Effective mass along ∇z from the ground state's density, in a base-centred orthorhombic lattice with space group Aem2

In the infinite continuum, H = −∇² + (∇²√ρ)/√ρ has ground state √ρ, where

ρ = 1 + 0.35 C₁ − 0.35 C₂ − 0.5 C₃
C₁ = cos x
C₂ = sin 2z
C₃ = sin x sin y cos z

The coordinates are the phases of the reciprocal basis vectors, in which ∇² = ∂x² + 1.5∂y² + 0.5∂z². For small k along ∇z the lowest band is φ|k|². Bound φ = m/m*, which is also a mean-field condensate's superfluid fraction at this density.

Bounds are rounded outwards (lower ones down, upper ones up). Percentages come from the printed numbers.

For periodic u, the state √ρ exp(iκ(z + u)) has energy κ²J, where J = ⟨ρ|∇(z + u)|²⟩ is a mean over the cell. The best u is exact to order κ², so φ = min J/0.5. Subdividing the cell proves 0.13 ≤ ρ ≤ 1.87, so φ ≥ 0.13. By Cauchy–Schwarz, any conserved current also gives a lower bound. A uniform one gives φ ≥ 1/⟨1/ρ⟩ ≥ 0.79, and straight streamlines (Leggett) the mean of each line's harmonic mean, φ ≥ 0.88. At fixed z, ρ averages to 1 − 0.35 sin 2z, so the best u(z) gives the harmonic mean of that, φ ≤ 0.937.

Any u has a residual r = ∇·ρ∇(z + u), and correcting it would lower J by exactly ⟨r (−∇·ρ∇)⁻¹ r⟩. Replacing ρ there by its extremes puts the minimum between J − R/0.13 and J − R/1.87, where R = ⟨r (−∇²)⁻¹ r⟩. These eleven waves are needed, with −∇²f = tf:

wave | t | mean square
f₁ = cos 2z | 2 | 1/2
f₂ = sin x sin y sin z | 3 | 1/8
f₃ = sin 2z | 2 | 1/2
f₄ = sin x sin y cos z | 3 | 1/8
f₅ = cos x cos 2z | 3 | 1/4
f₆ = sin 2x sin y sin z | 6 | 1/8
f₇ = cos 2x sin 2z | 6 | 1/4
f₈ = sin x sin y cos 3z | 7 | 1/8
f₉ = cos 2y sin 2z | 8 | 1/4
f₁₀ = sin 4z | 8 | 1/2
f₁₁ = cos 2x cos 2y sin 2z | 12 | 1/8

∇z·∇C₁ = 0, ∇z·∇C₂ = f₁ and ∇z·∇C₃ = −0.5 f₂. So u = 0 has r = −0.35 f₁ + 0.25 f₂ and R = 0.35²×(1/2)/2 + 0.25²×(1/8)/3 ≈ 0.03323, giving 0.488 ≤ φ ≤ 0.965, which gains nothing from below. Next vary u in f₁ and f₂.

−∇·(C₁∇f₁) = 2 f₅
−∇·(C₂∇f₁) = 2 f₁₀
−∇·(C₃∇f₁) = (1/2) f₄ + (3/2) f₈
−∇·(C₁∇f₂) = 2 f₆
−∇·(C₂∇f₂) = f₄ − 2 f₈
−∇·(C₃∇f₂) = (1/8) f₃ − (3/8) f₇ − (1/2) f₉ + (3/4) f₁₁

With coefficients c₁ and c₂, J = 0.5 + 0.35 c₁ − 0.0625 c₂ + c₁² + 0.375 c₂². Near its minimum, u = −0.17 f₁ + 0.08 f₂ has J ≈ 0.4668 and
r = −0.01 f₁ + 0.01 f₂ + 0.005 f₃ − 0.0145 f₄ + 0.119 f₅ − 0.056 f₆ − 0.015 f₇ − 0.1835 f₈ − 0.02 f₉ − 0.119 f₁₀ + 0.03 f₁₁.
Then R ≈ 0.002807 (its largest parts being 42% from f₅, 32% from f₁₀ and 21% from f₈), so 0.890 ≤ φ ≤ 0.931. The best u has the symmetry of ∇z·∇ρ, and all such waves up to a cutoff give:

symmetrized waves in u | J/0.5 ≤ | φ ≥ | φ ≤ | width/(1 − φ) | time
7 with t ≤ 3 | 0.931 | 0.901 | 0.929 | 38% | 1 ms
20 with t ≤ 8 | 0.9270 | 0.9199 | 0.9266 | 9.0% | 1 ms
47 with t ≤ 15 | 0.9260 | 0.9243 | 0.9259 | 2.2% | 2 ms
108 with t ≤ 27 | 0.92569 | 0.92545 | 0.92567 | 0.30% | 5 ms
240 with t ≤ 50 | 0.925634 | 0.925612 | 0.925632 | 0.027% | 13 ms
551 with t ≤ 87 | 0.9256288 | 0.9256276 | 0.9256287 | 0.0015% | 35 ms

So 1.0803467 ≤ m*/m ≤ 1.0803481. Second order in ρ − 1 gives 1 − 0.03323/0.5, which is provably too high, by about 11% of 1 − φ. Along ∇x, φ lies in [0.9214, 0.9215], so that direction is heavier. Along ∇y, φ lies in [0.9825, 0.9826], so that direction is lighter.

Changing the modulation gives:

ρ | second order | certified φ
1 + 0.175 C₁ − 0.175 C₂ − 0.25 C₃ | 0.9834 | [0.9829, 0.9830]
1 − 0.35 C₂ − 0.5 C₃ | 0.9335 | [0.9297, 0.9298]
1 + 0.35 C₁ − 0.5 C₃ | 0.9948 | [0.9945, 0.9946]
1 + 0.35 C₁ − 0.35 C₂ | 0.9388 | [0.9333, 0.9334]